The saturation field of the spin-1 XXZ chain with single-ion anisotropy

Each site n ∈ ℤ has a spin Sₙ of length 1 (ħ = 1), and

H = H₀ − h Sᶻ_total, with H₀ = Σₙ [−(SˣₙSˣₙ₊₁ + SʸₙSʸₙ₊₁) − 0.25 SᶻₙSᶻₙ₊₁ − (Sᶻₙ)²].

Bracket h_sat, the least h at which the polarized state is a ground state.

Bounds and percentage ranges are rounded outwards (lower ends down, upper ends up). Excesses come from the printed numbers.

The polarized state has ⟨H₀⟩ = −0.25 × 1 − 1 = −1.25 per site. A magnon (one spin lowered by a step) of momentum k costs h + T(k), with T(k) = 1.5 − 2 cos k.

With u = cos k, h + T = h − 2u + 1.5. This is h − 0.5 at k = 0 and h + 3.5 at k = π. Over all k, the largest root in h occurs at k = 0. Below it a magnon lowers the energy, so h_sat ≥ h₁ = 0.5, where h + T = −2(u − 1).

For each spin let ν = s − Sᶻ and β = S⁺/√(2s). Then, summing the quadratic form over sites, H = const + β†(h + T)β + V, with

V = Σₙ [−0.25 νₙνₙ₊₁ + (h − 0.5) νₙ(νₙ − 1)/2].

At h = 0.5, with |A|² = A†A, β†(h + T)β = Σₙ [(1/2) |S⁺ₙ − S⁺ₙ₊₁|²]. Magnons attract through νₙνₙ₊₁, so h₁ might not suffice.

N magnons that change H₀ by E prove h_sat ≥ −E/N. A site named twice is lowered twice. Each row below limits the span from the first magnon to the last, in sites, which cramps the larger N.

N | greatest span | states | momentum | mean span | h_sat ≥ | above h₁?
2 | 48 | 49 | 0 | 4.3 | 0.5115 | yes
3 | 24 | 324 | 0 | 8.7 | 0.5118 | yes
4 | 12 | 430 | 0 | 6.8 | 0.4948 | no
5 | 8 | 378 | 0 | 5.6 | 0.4339 | no
6 | 6 | 216 | 0 | 4.7 | 0.3205 | no

A matrix-product state of bond dimension 16 has ⟨H₀⟩ ≤ −1.36115 and ⟨Sᶻ⟩ ≥ 0.78558 per site, which gives h_sat ≥ (−1.25 + 1.36115)/(1 − 0.78558) ≥ 0.5183.

From above, H is the sum of the translates of

K = −(Sˣ₁Sˣ₂ + Sʸ₁Sʸ₂) − (1/4) Sᶻ₁Sᶻ₂ − (1/2) [(Sᶻ₁)² + (Sᶻ₂)²] − h[(1/2) (Sᶻ₁ + Sᶻ₂)],

whose polarized state lies below all its states with 1, 2, 3 and 4 magnons beyond h ≈ 0.500, 0.5881, 0.167 and 0.000, so h_sat ≤ 0.589. Longer runs of sites, and added terms that cancel between translates, give these upper bounds:

cluster | equal shares | best terms added | excess over 0.5183 | time
S₁S₂ | 0.589 | 0.589 | 14% | 0.05 s
S₁S₂S₃ | 0.602 | 0.565 | 9.0% | 0.08 s
S₁…S₄ | 0.613 | 0.552 | 6.5% | 0.1 s
S₁…S₅ | 0.617 | 0.543 | 4.8% | 0.3 s

So 0.5183 ≤ h_sat ≤ 0.543, which exceeds h₁ by 3.6 to 8.6%. The lower bound comes from the matrix-product state, and the upper from the row S₁…S₅, by separate certificates that are not printed.